A waveguide of width 3 with three bulges

x | 0 | 2 | 6 | 8 | 14 | 15 | 19 | 21 | 22 | 23
ceiling | 3 | 1 | 2 | 2 | 3 | 4 | 1 | 1 | −2 | −1
floor | 0 | −2 | −4 | −3 | −3 | −2 | −2 | −3 | −4 | −4

Two hard walls run straight between these heights, and level beyond them. Bound the eigenvalues λₙ of −∇² below the continuum.

Bounds are rounded outwards (lower ones down, upper ones up), and all levels with the potential V are rounded down. Gaps and percentages come from the printed numbers.

The continuum's edge is π²/9 = 1.096623. A cross-section of width w costs at least V = π²/w², so the lowest level of −f″ + Vf is a lower bound. Trial states f(x) times the local transverse ground state instead see W = V + (π²(a² + ab + b²)/3 + (a − b)²/4)/w², where a and b are the floor's and ceiling's slopes. So every level of −f″ + Wf is an upper bound (Born–Huang).

x | w | a, b | Ww²
0 to 2 | 3 | −1, −1 | 2π² = 19.74
2 to 6 | 3 to 6 | −1/2, 1/4 | 17π²/16 + 9/64 = 10.63
6 to 8 | 6 to 5 | 1/2, 0 | 13π²/12 + 1/16 = 10.75
8 to 14 | 5 to 6 | 0, 1/6 | 109π²/108 + 1/144 = 9.968
14 to 15 | 6 | 1, 1 | 2π² = 19.74
15 to 19 | 6 to 3 | 0, −3/4 | 19π²/16 + 9/64 = 11.86
19 to 21 | 3 to 4 | −1/2, 0 | 13π²/12 + 1/16 = 10.75
21 to 22 | 4 to 2 | −1, −3 | 16π²/3 + 1 = 53.64
22 to 23 | 2 to 3 | 0, 1 | 4π²/3 + 1/4 = 13.41

At the energy edge − κ², the solution that decays on the left starts with f′/f = κ. By Sturm, a level lies lower exactly if f has a node or ends with f′/f < −κ. In unit steps, integrate with each step's least V at κ = 0.87, and with its largest W at κ = 0.82. The integration carries unrounded values.

to x | w there | least V | f′/f | largest W | f′/f
1 | 3 | 1.097 | 0.870 | 2.193 | 1.287
2 | 3 | 1.097 | 0.870 | 2.193 | 1.327
3 | 15/4 | 0.702 | 0.671 | 1.181 | 0.936
4 | 9/2 | 0.487 | 0.495 | 0.756 | 0.670
5 | 21/4 | 0.358 | 0.344 | 0.525 | 0.465
6 | 6 | 0.274 | 0.205 | 0.386 | 0.290
7 | 11/2 | 0.274 | 0.114 | 0.356 | 0.169
8 | 5 | 0.326 | 0.090 | 0.430 | 0.150
9 | 31/6 | 0.370 | 0.110 | 0.399 | 0.108
10 | 16/3 | 0.347 | 0.106 | 0.373 | 0.051
11 | 11/2 | 0.326 | 0.083 | 0.350 | −0.024
12 | 17/3 | 0.307 | 0.047 | 0.330 | −0.125
13 | 35/6 | 0.290 | −0.004 | 0.310 | −0.279
14 | 6 | 0.274 | −0.071 | 0.293 | −0.589
15 | 6 | 0.274 | −0.149 | 0.548 | −1.080
16 | 21/4 | 0.274 | −0.255 | 0.430 | node
17 | 9/2 | 0.358 | −0.316 | 0.586 | –
18 | 15/4 | 0.487 | −0.251 | 0.843 | –
19 | 3 | 0.702 | 0.094 | 1.318 | –
20 | 7/2 | 0.806 | 0.461 | 1.195 | –
21 | 4 | 0.617 | 0.503 | 0.878 | –
22 | 2 | 0.617 | 0.518 | 13.409 | –
23 | 3 | 1.097 | 0.796 | 3.352 | –

The first ends above −0.87 with no node, so no level is below 0.3397. The second has a node, so λ₁ ≤ 0.4243. These and finer steps give these levels, where with V only the first is a bound:

step | levels with V | with W
1 | 0.3442, 0.4381, 0.6067, 0.7889, 0.9244, 1.0773 | 0.4114, 0.5643, 0.7716, 1.0120
1/4 | 0.3567, 0.4615, 0.6401, 0.8490, 1.0197 | 0.3974, 0.5334, 0.7273, 0.9546
1/32 | 0.3605, 0.4690, 0.6503, 0.8653, 1.0459 | 0.3935, 0.5253, 0.7157, 0.9393

Cutting off a lead 1.5 widths down with a Robin wall of coefficient κ leaves a tail that costs at least its threshold minus κ². So λₙ is at least the smaller of that and the cut region's n-th level, which finite elements bound by Lehmann–Goerisch. The same functions, with tails that decay at the rate κ, give upper bounds. Binding is the edge minus the upper bound.

n | κ | lower | upper | binding/edge | gap/binding
1 | 0.8474 | 0.378288 | 0.378289 | 65.5% | 0.00014%
2 | 0.7746 | 0.496356 | 0.496357 | 54.7% | 0.00017%
3 | 0.6446 | 0.681026 | 0.681028 | 37.9% | 0.00048%
4 | 0.425 | 0.915955 | 0.915957 | 16.5% | 0.0011%

Neumann cuts at x = 0 and 23 leave level 5 at or above 1.149, so exactly four levels lie below the edge. Of the binding energies of the first four, in steps of 1/32, V gives 102%, 105%, 107% and 128%, and W gives 98%, 95%, 92% and 87%. The stepped V also has one spurious level.